A particle in a convex triangle

The vertices are A(0, 0), B(3, 0) and C(0, 1). Bound the lowest eigenvalue λ of the continuum −∇² with hard walls.

Bounds are rounded outwards (lower ones down, upper ones up), and mean energies are rounded up. Gaps come from the printed bounds.

Each side has a linear function d that vanishes on it, and a point's distance from it is d/|∇d|.

side | function | length | value at (1/2, 1/2) | length/distance
AB | d₁ = y | 3 | 1/2 | 6
BC | d₂ = 3 − x − 3y | √10 | 1 | 10
CA | d₃ = x | 1 | 1/2 | 2

The area is S = 1.5, the perimeter P = 7.1623, and the last column adds up to Q = 18.000. As 3d₁ + d₂ + d₃ = 3, the inradius is R ≤ 3/(3 + √10 + 1) ≤ 0.4189. With j = 2.4048255… the first zero of J₀, the classical inequalities for convex regions give:

name | inequality | bound
Hersch | λ ≥ (π/2R)² | 14.06
Makai | λ ≥ (πP/4S)² | 14.06
Faber–Krahn | λ ≥ πj²/S | 12.11
Pólya–Szegő | λ ≤ j²Q/2S | 34.70
Pólya | λ ≤ (πP/2S)² | 56.26

Next, |∇ψ|² = (1/2)(∂xψ − ∂yψ)² + (1/2)(∂xψ + ∂yψ)². The longest chords in these directions are 1×(1, −1) (between C and (1, 0)) and (3/4)×(1, 1) (between A and (3/4, 3/4)). On a chord t×v, the squared derivative along v costs at least π²/t², so λ ≥ π²(1/2 + 8/9) ≥ 13.70.

Barta's bound is the infimum of −∇²φ/φ for a positive φ. With φ = d₁ d₂ d₃^0.8 that ratio is

0.16/d₃² + 6/(d₁d₂) + 1.6/(d₂d₃).

Exact Bernstein coefficients on 15 triangles show it to be at least 14.4. At (0.4, 0.4), where d = (0.4, 1.4, 0.4), it is 14.57. This bound is at least as good as Makai's.

Crouzeix–Raviart elements prove λ₂ ≥ 35.2, so Temple's bound is mean − variance/(35.2 − mean). The trial states are d₁d₂d₃ times a polynomial. The mean energy and variance below belong to the polynomial that is best for Temple, and Rayleigh's upper bound has its own.

degree | terms | mean | variance | Temple | Rayleigh | gap/Rayleigh | time
0 | 1 | 31.12 | 920 | no bound | 31.12 | – | 4 ms
1 | 3 | 23.70 | 166.2 | 9.24 | 23.13 | 60% | 5 ms
2 | 6 | 22.81 | 45.1 | 19.16 | 22.35 | 14% | 6 ms
4 | 15 | 22.0278 | 3.33 | 21.774 | 21.859 | 0.39% | 10 ms
6 | 28 | 21.9374 | 1.373 | 21.833 | 21.847 | 0.064% | 20 ms
8 | 45 | 21.846296 | 0.0331 | 21.84381 | 21.84480 | 0.0045% | 20 ms

Lehmann–Goerisch with 376 quintic finite-element functions gives 21.84475 ≤ λ ≤ 21.84476.